Weighted cluster bounds for the spinless t–V model on the rectangular lattice at n = 1/5

Spinless fermions move on an infinite two-dimensional lattice. The bond vectors, in the lattice basis, are of two types:
  α (chains): (1,0), with t = 1, V = 3
  β (between chains): (0,1), with t = 0.3, V = 0.9
Each site has four bonds.

  H = Σ_bonds [−t T_ij + V n_i n_j],

with T_ij = c†_i c_j + h.c. and n_i = c†_i c_i. There are n = 1/5 fermions per site, and e is the ground-state energy per site. How well do clusters of 2 to 14 sites bound e from below?

Bounds are rounded outwards (lower ones down, upper ones up), and a tiny safety margin can shift even round values. Unless stated otherwise, gaps and percentages come from the printed numbers.

Single bonds. Sharing each site's terms equally among its bonds writes H − μ Σ n_i, with μ = −4, as a sum of two-site operators h.
  α, 1 per cell: h = −T_12 + 3 n_1 n_2 + (n_1 + n_2). With N = 0 to 2 fermions the lowest levels are 0, 0 and 5.
  β, 1 per cell: h = −0.3 T_12 + 0.9 n_1 n_2 + (n_1 + n_2). The levels are 0, 0.7 and 2.9.
A cell has ⟨Σ n_i⟩ = 0.2, so e ≥ 0 + 0 − 4 × 0.2 = −0.8000.

Upper bounds come from trial states. Uncorrelated sites, filled at random, have energy 0.156. A Hartree–Fock state with about equal densities on all sites gives e ≤ −0.3426. Separate strips holding 3/4 of the bonds, in matrix-product states of bond dimension 120, give e ≤ −0.3447. A gap is the distance from a lower bound to −0.3447, relative to the energy 0.156 + 0.3447 = 0.5007 gained over the uncorrelated sites.

Anderson's clusters. Averaging a ground state over the lattice's symmetries keeps its energy and gives equivalent terms equal means. So if a cluster operator h has the same total coefficient, for each type of term, as one cell of H − μ Σ n_i, then e − 0.2μ = ⟨h⟩, which is at least the lowest level λ of h over all sectors of particle number. Each bound has its own best μ, and a cluster's means refer to a mixture of the lowest states of h with the right density. The table gives the lower bound on e when each total is shared equally, and when the shares are optimized. Sites are named by position, so 10 is the site at (1,0).
row | sites | shape | bonds | largest sector | equal weights | optimized | gap | seconds
(a) | 00 01 10 | path | 1α 1β | 3 | −0.6265 | −0.5201 | 35% | <0.1
(b) | 00 01 10 11 | 4-ring | 2α 2β | 6 | −0.5201 | −0.5201 | 35% | <0.1
(c) | 01 10 11 21 | star | 2α 1β | 6 | −0.6145 | −0.5201 | 35% | <0.1
(d) | 00 01 10 11 20 | 4-ring, one dangling site | 3α 2β | 10 | −0.5510 | −0.5201 | 35% | <0.1
(e) | 01 10 11 12 21 | star | 2α 2β | 10 | −0.7383 | −0.5201 | 35% | <0.1
(f) | 00 01 10 11 20 21 | two 4-rings | 4α 3β | 20 | −0.4857 | −0.4640 | 24% | <0.1
(g) | 01 02 10 11 12 21 | 4-ring, two dangling sites | 3α 3β | 20 | −0.5631 | −0.4879 | 29% | 0.1
(h) | 00 01 10 11 20 21 30 | two 4-rings, one dangling site | 5α 3β | 35 | −0.4649 | −0.4392 | 19% | 0.2
(i) | 00 01 02 10 11 12 21 | two 4-rings, one dangling site | 4α 4β | 35 | −0.4872 | −0.4701 | 25% | 0.1
(j) | 00 01 10 11 20 21 30 31 | three 4-rings | 6α 4β | 70 | −0.4300 | −0.4201 | 15% | 0.1
(k) | 01 10 11 12 20 21 22 31 | two 4-rings, two dangling sites | 5α 4β | 70 | −0.4609 | −0.4368 | 18% | 0.2
(l) | 00 01 10 11 20 21 30 31 40 | three 4-rings, one dangling site | 7α 4β | 126 | −0.4464 | −0.4194 | 15% | 0.4
(m) | 01 02 10 11 12 20 21 22 31 | three 4-rings, one dangling site | 6α 5β | 126 | −0.4664 | −0.4291 | 17% | 0.3
(n) | 00 01 10 11 20 21 30 31 40 41 | four 4-rings | 8α 5β | 252 | −0.4428 | −0.4184 | 15% | 0.4
(o) | 01 02 10 11 12 13 20 21 22 31 | three 4-rings, two dangling sites | 6α 6β | 252 | −0.5009 | −0.4291 | 17% | 0.9
(p) | 00 01 10 11 20 21 30 31 40 41 50 51 | five 4-rings | 10α 6β | 924 | −0.4277 | −0.4074 | 13% | 1
(q) | 02 11 12 13 20 21 22 23 31 32 33 42 | four 4-rings, three dangling sites | 8α 7β | 924 | −0.4595 | −0.4032 | 12% | 2
(r) | 00 01 10 11 20 21 30 31 40 41 50 51 60 61 | six 4-rings | 12α 7β | 3432 | −0.4182 | −0.4034 | 12% | 4
(s) | 01 02 10 11 12 13 20 21 22 23 30 31 32 41 | six 4-rings, one dangling site | 10α 9β | 3432 | −0.4379 | −0.4001 | 11% | 19
With equal weights (d), (e), (g), (i), (l), (m), (n), (o), (q) and (s) each lose to some smaller cluster. Optimized, (p) with 12 sites beats every equal-weight row. At equal size, optimized (q) beats (p) despite having fewer bonds.

Number the sites as listed, from 1. Row (a) has bonds α 13, β 12. Its optimized weights, at μ = −2.6, round to
  h = −T_13 − 0.3 T_12 + 3 n_1 n_3 + 0.9 n_1 n_2 + 1.3 n_1 + 0.3 n_2 + n_3.
With 0, 1, 2, … fermions the lowest levels are about 0.000, 0.000, 0.72, 6.50. The proved minimum gives e ≥ −0.0001 − 2.6 × 0.2 = −0.5201.

Row (f) has bonds α 13 24 35 46, β 12 34 56. Its optimized weights, at μ = −0.92, round to
  h = −(T_13 + T_24 + T_35 + T_46)/4 − 0.23(T_12 + T_56)/2 − 0.07 T_34 + 3(n_1 n_3 + n_2 n_4 + n_3 n_5 + n_4 n_6)/4 + 0.41(n_1 n_2 + n_5 n_6)/2 + 0.49 n_3 n_4 + 0.36(n_1 + n_2 + n_5 + n_6)/4 + 0.56(n_3 + n_4)/2.
The levels are about 0.00, −0.280, −0.280, −0.09, 0.49, 2.38, 4.82. The proved minimum gives e ≥ −0.2801 − 0.92 × 0.2 = −0.4641. A separate certificate, not shown, has less rounded coefficients, and its own minimum over all particle numbers gives −0.4640.

Row (j) has bonds α 13 24 35 46 57 68, β 12 34 56 78. In its certificate, at μ = −0.9, h is the sum over rows of the coefficient times the average of the operators.
operators | equal share | mean at equal shares (uncertified) | optimized coefficient, rounded
T_ij on α bonds, total −1:
  T_13, T_24, T_57, T_68 | 2/3 | 0.37 | −0.54
  T_35, T_46 | 1/3 | 0.54 | −0.46
T_ij on β bonds, total −0.3:
  T_12, T_78 | 1/2 | 0.06 | −0.08
  T_34, T_56 | 1/2 | 0.14 | −0.22
n_i n_j on α bonds, total 3:
  n_1 n_3, n_2 n_4, n_5 n_7, n_6 n_8 | 2/3 | 0.00 | 1.86
  n_3 n_5, n_4 n_6 | 1/3 | 0.00 | 1.14
n_i n_j on β bonds, total 0.9:
  n_1 n_2, n_7 n_8 | 1/2 | 0.01 | 0.02
  n_3 n_4, n_5 n_6 | 1/2 | 0.05 | 0.88
n_i, total 0.9:
  n_1, n_2, n_7, n_8 | 1/2 | 0.13 | 0.21
  n_3, n_4, n_5, n_6 | 1/2 | 0.27 | 0.69
The levels are about 0.00, −0.240, −0.241, −0.227, −0.12, 0.41, 1.18, 2.80, 4.80. The proved minimum gives e ≥ −0.2407 − 0.9 × 0.2 = −0.4207. A separate certificate with less rounded coefficients gives −0.4201. Equal weights let ⟨T_35⟩ exceed ⟨T_13⟩ by 0.17, and the optimum brings both to about 0.32.

Reweighting (j) gains 0.0099, or 12% of its gap at equal weights. By the unrounded bounds of separate runs, reweighting only n_i n_j gives 43% of that gain, only n_i gives 19% and only T_ij gives 15%. Reweighting all but n_i n_j gives 90%, all but n_i gives 77% and all but T_ij gives 43%.

The gap 0.0754 of (j) splits among the terms of H by the difference of their uncertified means:
term | coefficient per site | mean in the bound | in the best trial state | part of the gap
T_ij on α bonds | −1 | 0.324 | 0.357 | −0.033
T_ij on β bonds | −0.3 | 0.363 | 0.072 | 0.087
n_i n_j on α bonds | 3 | 0.004 | 0.002 | −0.006
n_i n_j on β bonds | 0.9 | 0.002 | 0.032 | 0.027

Result: −0.4001 ≤ e ≤ −0.3447, a gap of 11%. The lower bound comes from row (s), by a separate certificate that is not shown.